Is there a gap in a chain that penalizes one entangled pair state?

Each site of an infinite chain has the states |0⟩, |1⟩, |2⟩, and H = Σhᵢ, where hᵢ acts on 2 consecutive sites as P₁, the projector on
P₁: |01⟩ − |10⟩ − |22⟩
Bound Δ, the infimum of the positive spectrum over all finite defects and domain walls between zero-energy states.

All bounds are rounded outwards (lower ones down, upper ones up). The percentage after “at least” comes from the printed bounds, and is rounded down.

The moves conserve the count 2N(1) + N(2). Up to period 3, the repeating patterns on which no term acts are 0, 1, 02, 12, 002 and 112.

Upper bounds. H maps a finite defect in such patterns only to other shapes and positions of it, and any positive level among these is at least Δ (z is the Bloch phase per step, tried at ±1). A search of hundreds of defects for low levels gave this example:
- …000 1 000… and …000 22 000… form a closed class, which travels in steps of 1. On it 3H = [[2−z−z⁻¹,−1+z⁻¹], [−1+z,1]]. At z = 1 there is 1 zero mode, and the next level is 1/3.

On 3 sites, h₁+h₂ splits the strings on which it acts into connected classes:
001 010 022 100 220 (and 2 more with this spectrum): [[1,−1,−1,0,0], [−1,2,1,−1,−1], [−1,1,1,0,0], [0,−1,0,1,1], [0,−1,0,1,1]]/3, eigenvalues 0 (×3), 2/3, 4/3

Lower bounds. Let εₘ be the least nonzero level of m consecutive terms with open ends. Terms more than 1 apart commute, so their products are ≥ 0, and ‖h‖ ≤ 1. Squaring the block and adding its translates, as Knabe did, then gives Δ ≥ (mεₘ − 1)/(m − 1). A semidefinite program also finds a γ for which H² − γH splits into positive m-term pieces and positive distant products, so Δ ≥ γ.
m | largest matrix | εₘ ≥ | in the class of | Knabe | unknowns in the program | γ | seconds
2 | 5 | 2/3 | 001 | 1/3 | 1 | 1/3 | 0.02
3 | 15 | 0.5285 | 0001 | 0.292 | – | not run | <0.01
4 | 29 | 0.4606 | 00001 | 0.2808 | – | not run | 0.02
5 | 87 | 0.4226 | 000001 | 0.278 | – | not run | 0.06
6 | 181 | 0.3993 | 0000001 | 0.279 | – | not run | 0.2

A short certificate, checked exactly, is M = {h₁,h₂} + (1/3)h₁ + (1/3)h₂ ≥ 0, with h² = h. The anticommutators have total weight 1 at distance 1, as in H², and farther terms commute and have products ≥ 0. So the translates of M add up to at most H² − (1/3)H, and Δ ≥ 1/3. On each class of connected states on which a term acts, M is
001 010 022 100 220 (and 2 more with this spectrum): [[1,−2,−1,1,1], [−2,4,2,−2,−2], [−1,2,1,−1,−1], [1,−2,−1,1,1], [1,−2,−1,1,1]]/9, eigenvalues 0 (×4), 8/9

The certificate meets the defect's level, so Δ = 1/3 exactly. The level ε₆ exceeds Δ by at least 19%.